Levels of a Cornell potential with a softened coupling for strangeonium, bounded by its classical partition function

In the continuum in three dimensions, H = −2∇² + V(r), in GeV and GeV⁻¹, for two quarks of mass 0.5, with V(r) = −0.6(1 − e^(−4r))/r + 0.16r. Bound the lowest level E for ℓ = 0, 1, 2, 6, 7, 9 and 10, from integrals of the Boltzmann factor e^(−tV). Errors, in brackets, are relative to the kinetic energy.

Bounds are rounded outwards (lower ones down, upper ones up). Errors come from the printed numbers, unless stated otherwise.

Dividing out r^ℓ makes each of these levels a ground state in D = 3 + 2ℓ dimensions. There the classical partition function is Z = cJ/(2t)^(D/2), with J = ∫r^(D−1) e^(−tV) dr and c = 2^(1−D)/Γ(D/2). Golden–Thompson gives e^(−tE) ≤ Z for every t (Symanzik's bound). One can instead bound the kinetic energy by the density's entropy (log-Sobolev), and then use Gibbs' variational principle. That raises the bound to E ≥ (D ln(e/2) − ln Z)/t, which is exact for an oscillator. For comparison, Hardy's inequality gives E ≥ min[V + 0.5(D − 2)²/r²]. From above, ψ = e^(−tV/2) has the energy ⟨V⟩ + 0.5t²⟨V′²⟩, where V′ = 0.6/r² + 0.16 + (−0.6/r² − 2.4/r)e^(−4r). Integrals are enclosed in interval arithmetic, and errors are measured from the middle of a validated node count's interval.

For ℓ = 0, D = 3, c = 1/(2√π) and 0.6392 < E < 0.6393, with a kinetic energy near 0.374.
- Hardy's inequality gives the minimum of V + 0.5/r², at r ≈ 1.2, so E ≥ 0.043 (159%).
- Symanzik, at t = 3.8: J ≈ 27.96 and ln Z ≈ −0.977, so E ≥ 0.257 (102%).
- Log-Sobolev, at t = 3.5: J ≈ 27.5637, so tE is at least about 0.92056 + 0.86788, and E ≥ 0.510 (35%). Numerically, Gibbs' step causes 88% of the unrounded error.
- The trial state, at t = 2.2: ⟨V⟩ ≈ 1.0885 and ⟨V′²⟩ ≈ 0.139057, so E ≤ 1.426 (210%).

The log-Sobolev bound in the other sectors:
ℓ | c | t | J | ln Z | lower
1 | 1/(12√π) | 5.1 | 139.30 | −3.9266 | 1.070 (9.0%)
2 | 1/(120√π) | 6.2 | 1481.5 | −6.8710 | 1.454 (3.8%)
6 | 1/(17297280√π) | 8.3 | 2.0023×10⁹ | −16.8914 | 2.589 (1.3%)
7 | 1/(518918400√π) | 8.7 | 1.1998×10¹¹ | −19.4090 | 2.830 (1.1%)
9 | 1/(670442572800√π) | 9.3 | 8.78607×10¹⁴ | −24.08741 | 3.2829 (0.81%)
10 | 1/(28158588057600√π) | 9.6 | 8.71245×10¹⁶ | −26.51659 | 3.4973 (0.73%)

The other two lower bounds, the trial state's upper bound, and the true level with its uncertified kinetic energy:
ℓ | Hardy | Symanzik | trial state | E between | ⟨T⟩
1 | 0.755 (77%) | 0.788 (70%) | 1.443 (71%) | 1.1116 and 1.1117 | 0.464
2 | 1.178 (53%) | 1.134 (61%) | 1.608 (24%) | 1.4754 and 1.4755 | 0.561
6 | 2.384 (24%) | 2.085 (57%) | 2.642 (4.6%) | 2.6004 and 2.6005 | 0.905
7 | 2.635 (21%) | 2.282 (57%) | 2.878 (3.8%) | 2.8405 and 2.8406 | 0.982
9 | 3.10 (17%) | 2.65 (57%) | 3.325 (2.9%) | 3.29203 and 3.29204 | 1.13
10 | 3.32 (16%) | 2.83 (56%) | 3.538 (2.7%) | 3.50603 and 3.50604 | 1.20

Hardy beats Symanzik for ℓ = 2, 6, 7, 9 and 10, but never beats log-Sobolev here.